Quantum energy of scalar vibrations on the square lattice with axial second neighbours at T = 1/2

The infinite square lattice with axial second neighbours has a site at each integer (r₁,r₂). Bonds join sites that differ by (1,0), (0,1) or (2,0). Each site has one displacement u, with mass 1. Bonds have energy ½κ(u − u′)², with κ = 1 on every bond. With ħ and Boltzmann's constant 1, bound W, the excess of the quantum over the classical mean energy per mode.

Bounds are rounded outwards (lower ones down, upper ones up), and the gaps between them come from the printed numbers.

W is the mean of g = T(y coth y − 1), y = √x, over the eigenvalues x = ω² of D, the matrix of force constants. As a sum of 2Tx/(x + ν²) over Matsubara frequencies ν, g(x) has derivatives of alternating sign. The largest absolute row sum of D is 12, so x ≤ 12.

Summing the squares in a row of Dᵏ gives the diagonal of D²ᵏ.
D²: 6² + 6×1² = 42; D⁴: 42² + 2×12² + 2×11² + 2×10² + 10×2² + 4×1² = 2538; D⁶: 318² + 2×123² + 2×105² + 2×87² + 4×33² + 2×32² + 4×30² + 2×18² + 2×15² + 4×6² + 14×3² + 4×1² = 179946.

For k = 0, 1, …, the moments mₖ = ⟨xᵏ⟩ begin 1, 6, 42, 318, 2538, 21056, 179946, 1574082. The means of (12 − x)xᵏ begin 6, 30, 186, 1278, 9400, 72726.

A Gauss, Radau or Lobatto rule replaces the spectrum by a few weighted nodes with the same moments up to order K, fixing none, one or both ends of x's range as nodes. The others are the roots of a polynomial that is orthogonal under the weight which vanishes at those ends. The rule integrates a Hermite interpolant of g, whose remainder has one sign, so rules with a node at 0 give lower bounds and the others upper bounds.
K = 1: Lobatto gives (1/2) g(0) + (1/2) g(12), so W ≥ 0.617.
   Gauss gives g(6), so W ≤ 0.744.
K = 2: Radau gives (1/7) g(0) + (6/7) g(7), so W ≥ 0.716.
   Radau gives (6/7) g(5) + (1/7) g(12) ≈ 0.5519 + 0.1765, so W ≤ 0.729.
K = 3: Lobatto gives (3/31) g(0) + (750/899) g(31/5) + (2/29) g(12) ≈ 0 + 0.63589 + 0.08520, so W ≥ 0.7210.
   Gauss, from the roots of x² − 11x + 24, gives (2/5) g(3) + (3/5) g(8) ≈ 0.1688 + 0.5545, so W ≤ 0.7233.
K = 4: Radau, from the roots of x² − 13x + 38, gives (1/19) g(0) + 0.51198 g((13 − √17)/2) + 0.435389 g((13 + √17)/2) ≈ 0 + 0.29952 + 0.42295, so W ≥ 0.72247.
   Radau, from the roots of 3x² − 29x + 52, gives 0.29063 g((29 − √217)/6) + 0.679963 g((29 + √217)/6) + (1/34) g(12) ≈ 0.10027 + 0.58621 + 0.03634, so W ≤ 0.72282.
K = 5: Lobatto, from the roots of 312x² − 3691x + 9593, gives (405/9593) g(0) + 0.41158947 g(3.8556495) + 0.5319191 g(7.974479) + 0.0142731 g(12) ≈ 0 + 0.2145407 + 0.4904007 + 0.0176337, so W ≥ 0.722575.
   Gauss, from the roots of 24x³ − 385x² + 1715x − 1752, gives 0.1518006 g(1.452063) + 0.5430206 g(5.57992) + 0.3051788 g(9.00968) ≈ 0.033611 + 0.381335 + 0.307694, so W ≤ 0.722640.
K = 6: Radau, from the roots of 876x³ − 15972x² + 87551x − 136889, gives 0.02804 g(0) + 0.2230765 g(2.685182) + 0.5150690 g(6.278177) + 0.2338099 g(9.269518) ≈ 0 + 0.0855669 + 0.3964076 + 0.2406401, so W ≥ 0.722614.
   Radau, from the roots of 2430x³ − 36102x² + 145811x − 127483, gives 0.12255677 g(1.2042797) + 0.4841870 g(5.084223) + 0.3870902 g(8.568287) + 0.00616607 g(12) ≈ 0.0228260 + 0.3159298 + 0.3762515 + 0.0076179, so W ≤ 0.722626.

Gaps are relative to the last row's midpoint, W ≈ 0.723.
K | W ≥ | W ≤ | gap/W
6 | 0.722614 | 0.722626 | 0.0017%
7 | 0.7226177 | 0.7226198 | 0.00029%
8 | 0.72261892 | 0.72261926 | 4.7×10⁻⁵%
These rules and 20 exact moments took 0.03 s. The Wigner–Kirkwood series begins 1 − 7/15 + 106/315 − 47/175 ≈ 0.6013. Over a range of T, K = 8 gives:
T | W ≥ | W ≤
2 | 0.243021 | 0.243022
1 | 0.450446 | 0.450447
1/2 | 0.722618 | 0.722620
1/4 | 0.941837 | 0.941926
1/8 | 1.06369 | 1.06465

The derivatives of √x and ln x alternate too, so the K = 8 rules put the zero-point energy per mode at 1.1865 ≤ ⟨ω⟩/2 ≤ 1.1896. For the classical free energy T⟨ln(ω/T)⟩ they give only the upper bound 0.7590, since the lower rule has a node at ω = 0.